The lowest energy per electron in the attractive Hubbard model on the dimerized zigzag ladder

Spin-½ electrons move on an infinite one-dimensional lattice with sites A and B in each cell. Each cell's bonds, with the far end's cell offset in brackets, are of three types:
  α (strong): A–B, with t = 1
  β (weak): B–A(1), with t = 0.5
  γ (second neighbours): A–A(1), B–B(1), with t = 0.25
Each site has four bonds.

  H = −Σ_bonds t T_ij + Σ_sites U d_i,

with T_ij = Σ_σ (c†_iσ c_jσ + h.c.), n_i = n_i↑ + n_i↓ and d_i = n_i↑ n_i↓. Here U = −8. What is the least x = x_c for which H + xN ≥ 0 at every electron number N? Then −x_c is the infimum of the energy per electron.

Bounds are rounded outwards (lower ones down, upper ones up), and Lanczos's values of Δ up. Percentages come from the printed bounds.

A lower bound on x_c. A pair of energy Δ shows that x_c ≥ −Δ/2. At wave number k the one-electron levels solve ε² + (cos k)ε − 1.125 − cos k + 0.125 cos 2k = 0. Apply c†_A↑ c†_A↓ + c†_B↑ c†_B↓, summed over the cells R with phase exp(ikR) at k = 0, to the empty lattice. Lanczos's recursion from this state has the diagonal elements −8, −12/11, ≈−1.4331, ≈−1.6285, ≈−0.28534 and squared couplings 5.5, 1019/484, ≈1.3547, ≈1.9947. Numbers marked ≈ are rounded from exact fractions, which the later steps use. Two vectors give Δ = −50/11 − √(1444/121 + 5.5) ≤ −8.7208, and further ones −8.7465, −8.7472 and −8.7472.
A larger basis has every configuration, up to translation, that H reaches in a few steps from a pair within one site. With 98 of them, the lowest Δ is about −8.747 at k = 0, −8.732 at π/6, −8.688 at π/3, −8.625 at π/2, −8.555 at 2π/3, −8.498 at 5π/6 and −8.475 at π. At k = 0 the proved bounds are:
steps | configurations | x_c is at least
1 | 10 | 4.3664
2 | 18 | 4.3734
3 | 26 | 4.3736
Going on to 98 configurations adds nothing at this precision.
One electron at k = 0 has energy at most −2.0000, so x_c ≥ 2, which is no better.

An upper bound. Spread the terms of one cell of H + xN over equivalent places in a cluster operator h, or in several (I, II, …). The whole is then a positive sum of symmetric copies of these, so if the empty state is lowest in each, it is an exact ground state. The table has the least x for which this was proved, with each type of term's total shared equally and with the shares optimized. In equal sharing, each of several clusters counts once for every symmetric copy that it has per cell. All sites are equivalent. Sites are named by position, so B1 is site B of cell 1.
row | sites | bonds | equal weights | optimized | excess over 4.3736 | seconds
(a) | A0 B0; B0 A1; A0 A1 | 1α; 1β; 1γ | 6.473 | 4.829 | 10% | 0.1
(b) | A0 B0 A1 | 1α 1β 1γ | 4.650 | 4.562 | 4.3% | <0.1
(c) | A0 B0 A1 B1 | 2α 1β 2γ | 4.541 | 4.450 | 1.7% | <0.1
(d) | A0 B0 A1 B1 A2 | 2α 2β 3γ | 4.550 | 4.399 | 0.58% | 0.2
(e) | A0 B0 A1 B1 A2 B2 | 3α 2β 4γ | 4.476 | 4.384 | 0.24% | 0.4
(f) | A0 B0 A1 B1 A2 B2 A3 | 3α 3β 5γ | 4.502 | 4.378 | 0.10% | 2

Row (a), with sites numbered from 1 as listed, has bonds α 12 in I, β 12 in II and γ 12 in III. At x = 4.83, take
  h on I = −T_12 − 8(d_1 + d_2)/2 + 4.829(n_1 + n_2)/2.
  h on II = −0.5 T_12 − 4(d_1 + d_2)/2 + 2.415(n_1 + n_2)/2.
  h on III = −0.5 T_12 − 4(d_1 + d_2)/2 + 2.416(n_1 + n_2)/2.
With 1, 2, … electrons the lowest levels are all positive: about 1.41, 0.0006, 2.24, 1.66 on I; 0.71, 0.0008, 1.12, 0.83 on II; 0.71, 0.002, 1.12, 0.83 on III. So x_c ≤ 4.83. The table's 4.829 has a separate certificate, not shown, with less rounded coefficients.

Row (b) has bonds α 12, β 23, γ 13. At x = 4.57, take
  h = −T_12 − 0.5 T_23 − 0.5 T_13 − 7.28 d_1 − 7.277 d_2 − 1.443 d_3 + 4.067 n_1 + 4.065 n_2 + 1.008 n_3.
The levels are all positive: about 0.79, 0.01, 1.17, 0.86, 2.59, 2.28. So x_c ≤ 4.57. The table's 4.562 has a separate certificate.

Row (c) has bonds α 12 34, β 23, γ 13 24. At x = 4.45, take
  h = −(T_12 + T_34)/2 − 0.5 T_23 − 0.5(T_13 + T_24)/2 − 2.735(d_1 + d_4)/2 − 13.265(d_2 + d_3)/2 + 1.726(n_1 + n_4)/2 + 7.174(n_2 + n_3)/2.
The levels are all positive: about 0.63, 0.0005, 0.69, 0.25, 1.37, 0.96, 2.13, 1.80. So x_c ≤ 4.45.

Row (d) has bonds α 12 34, β 23 45, γ 13 24 35. At x = 4.4, take
  h = −0.136 T_12 − 0.864 T_34 − 0.492 T_23 − 0.008 T_45 − 0.256 T_13 + 0.017 T_24 − 0.261 T_35 − 0.793 d_1 − 1.768 d_2 − 11.735 d_3 − 1.743 d_4 + 0.039 d_5 + 0.462 n_1 + 0.999 n_2 + 6.233 n_3 + 1.091 n_4 + 0.015 n_5.
The levels are all positive: about 0.0009, 0.002, 0.02, 0.06, 0.15, 0.20, 0.39, 0.44, 1.53, 1.60. So x_c ≤ 4.4. The table's 4.399 has a separate certificate.

Row (f) is best, and equal weights reach only 4.476. Result: 4.3736 ≤ x_c ≤ 4.378. So no larger complex can lie more than 0.0044 per electron below the best of the trial states. The upper bound comes from row (f), by a separate certificate that is not shown.